Two-sided bounds for a Dirac particle in a half-screened charge

In the continuum in three dimensions (ħ = c = 1, unit mass), the radial Dirac equations are G′ + κG/r = (1 + E − V)F and F′ − κF/r = (1 − E + V)G, with V = −0.475(1 + e^(−r))/r. The less singular solution is taken at r = 0. Bound the lowest level above −1 for κ = −3 (3d5/2), κ = 2 (3d3/2) and κ = −4 (4f7/2). Errors are relative to the binding energy 1 − E.

Bounds are rounded outwards (lower ones down, upper ones up). Errors come from the printed numbers.

Eliminating F shows that Q = ∫[(G′ + κG/r)²/(1 + E − V) + (1 − E + V)G²] dr vanishes on an eigenfunction. Its denominator is positive for E > −1, as V ≤ 0. Completing the square with any guess y(r) for −F/G gives Q ≥ ∫(1 + y²)(L − E)G² dr, where L = V + (1 − y² + y′ − 2κy/r)/(1 + y²). So E ≥ inf L. Since Q falls as E rises, any G with Q < 0 at a trial energy under 1 puts a level below it (Talman's minimax). Averages are taken in G². From a simple start, and with coefficients from convex optimization, each step adds the term that does best and can be rounded and proved in interval arithmetic, with near ties going to the shorter formula. A few of the others, picked by rank, are compared with it, using unrounded and uncertified optima. The tables give L at a few radii, the lower bound's error, and the time to round and prove it. Errors are measured from the middle of a validated node count's interval.

Take κ = −3 (3d5/2). As V ≥ −0.95/r, E ≥ √(1 − (0.95/3)²) ≥ 0.9485 (308%).
1. With y = 0.255 − 0.1753r/√(1 + r²), y′ + 6y/r = 1.53/r − 0.1753(7 + 6r²)/(1 + r²)^(3/2) and L ≥ 0.987358, tightest at r ≈ 20.
2. Adding r/√(25 + r²) removes 86% of the error. That gain would be 89% as large with e^(−0.2r) and 23% with 1/(5 + r). With y = 0.35 − 0.2804r/√(1 + r²) + 0.010096r/√(25 + r²), y′ + 6y/r = 2.1/r − 0.2804(7 + 6r²)/(1 + r²)^(3/2) + 0.010096(175 + 6r²)/(25 + r²)^(3/2) and L ≥ 0.9873771, tightest at r ≈ 15 and ∞.
3. Adding r/√(400 + r²) removes 75% of the error. That gain would be 97% as large with r/(25 + r²) and 86% with 1/(100 + r). With y = 0.4 − 0.33416r/√(1 + r²) + 0.01403r/√(25 + r²) − 0.000188r/√(400 + r²), y′ + 6y/r = 2.4/r − 0.33416(7 + 6r²)/(1 + r²)^(3/2) + 0.01403(175 + 6r²)/(25 + r²)^(3/2) − 0.000376(1400 + 3r²)/(400 + r²)^(3/2) and L ≥ 0.98737937, tightest at r ≈ 11 and 24.
A node count gives 0.987380118 < E < 0.987380119.
step | L(7) | L(14) | L(21) | L(30) | L(50) | error | time
1 | 0.987768 | 0.987373 | 0.987359 | 0.987364 | 0.987371 | 0.18% | 0.2 s
2 | 0.9874355 | 0.9873772 | 0.9873783 | 0.9873790 | 0.9873790 | 0.024% | 0.3 s
3 | 0.98738794 | 0.98737973 | 0.98737945 | 0.98737961 | 0.98738071 | 0.0059% | 0.5 s
G = r³ e^(−0.16r) has ⟨V⟩ ≈ −0.0253384755 and ⟨0.16²/(1.9873811 − V)⟩ ≈ 0.0127195103, whose sum is below −0.0126189, so E ≤ 0.9873811 (0.0078%). G = r^2.97 e^(−0.159r) has ⟨V⟩ ≈ −0.0254347562 and ⟨(0.03/r + 0.159)²/(1.9873804 − V)⟩ ≈ 0.0128150585, whose sum is below −0.0126196, so E ≤ 0.9873804 (0.0022%). The Schrödinger equation gives about 0.9874603, rest mass included, which these bounds exclude even without the node count.

Take κ = 2 (3d3/2).
1. With y = 0.0814 − 2.58/(1 + r), y′ − 4y/r = −0.3256/r + 2.58(4 + 5r)/(r(1 + r)²) and L ≥ 0.98683, tightest at r ≈ 15 and ∞.
2. Adding r/(1 + r²) removes 97% of the error. That gain would be 99.9% as large with r/(2 + r). With y = 0.0799 − 0.52/(1 + r) − 1.9701r/(1 + r²), y′ − 4y/r = −0.3196/r + 0.52(4 + 5r)/(r(1 + r)²) + 1.9701(3 + 5r²)/(1 + r²)² and L ≥ 0.9872024, tightest at r ≈ 8.9 and 21.
3. Adding r/√(1 + r²) removes 78% of the error. That gain would be 89% as large with r/(4 + r²). With y = −0.66 − 1.06/(1 + r) − 1.4421r/(1 + r²) + 0.740156r/√(1 + r²), y′ − 4y/r = 2.64/r + 1.06(4 + 5r)/(r(1 + r)²) + 1.4421(3 + 5r²)/(1 + r²)² − 0.740156(3 + 4r²)/(1 + r²)^(3/2) and L ≥ 0.9872101, tightest at r ≈ 12 and 24.
A node count gives 0.987212270 < E < 0.987212272.
step | L(7) | L(13) | L(20) | L(30) | L(50) | error | time
1 | 0.99051 | 0.98686 | 0.98694 | 0.98709 | 0.98713 | 3.0% | 0.1 s
2 | 0.9872197 | 0.9872061 | 0.9872026 | 0.9872068 | 0.9872263 | 0.077% | 0.3 s
3 | 0.9872291 | 0.9872103 | 0.9872104 | 0.9872106 | 0.9872137 | 0.017% | 0.5 s
G = r³ e^(−0.16r) has ⟨V⟩ ≈ −0.02533848 and ⟨(5/r − 0.16)²/(1.987224 − V)⟩ ≈ 0.01256237, whose sum is below −0.012776, so E ≤ 0.987224 (0.092%). G = r^2.87 e^(−0.157r) has ⟨V⟩ ≈ −0.0259913408 and ⟨(4.87/r − 0.157)²/(1.9872131 − V)⟩ ≈ 0.0132043534, whose sum is below −0.0127869, so E ≤ 0.9872131 (0.0065%).

Take κ = −4 (4f7/2). As V ≥ −0.95/r, E ≥ √(1 − (0.95/4)²) ≥ 0.9713 (306%).
1. With y = 0.059605 + 0.061e^(−0.5r), y′ + 8y/r = 0.47684/r + 0.0305(16/r − 1)e^(−0.5r) and L ≥ 0.9929195, tightest at r ≈ 13 and ∞.
2. Adding r/√(4 + r²) removes 90% of the error. That gain would be 99% as large with e^(−0.1r). With y = 0.064 + 0.057e^(−0.5r) − 0.004414r/√(4 + r²), y′ + 8y/r = 0.512/r + 0.0285(16/r − 1)e^(−0.5r) − 0.017656(9 + 2r²)/(4 + r²)^(3/2) and L ≥ 0.99292368, tightest at r ≈ 14 and 38.
A node count gives 0.9929241563 < E < 0.9929241564.
step | L(10) | L(25) | L(36) | L(51) | L(70) | error | time
1 | 0.9929556 | 0.9929256 | 0.9929239 | 0.9929226 | 0.9929218 | 0.066% | 0.1 s
2 | 0.9929744 | 0.99292412 | 0.99292369 | 0.99292376 | 0.99292389 | 0.0067% | 0.2 s
G = r⁴ e^(−0.12r) has ⟨V⟩ ≈ −0.0142500281 and ⟨0.12²/(1.99292429 − V)⟩ ≈ 0.0071743162, whose sum is below −0.00707571, so E ≤ 0.99292429 (0.0019%). G = r^3.98 e^(−0.119r) has ⟨V⟩ ≈ −0.01420228961 and ⟨(0.02/r + 0.119)²/(1.99292417 − V)⟩ ≈ 0.00712645083, whose sum is below −0.00707583, so E ≤ 0.99292417 (0.00019%).

Without the node counts, the best bounds above put E(2) − E(−3) between −0.0001703 and −0.0001662, which fixes the sign of this spin–orbit splitting, and E(−4) − E(2) between 0.0057105 and 0.0057141.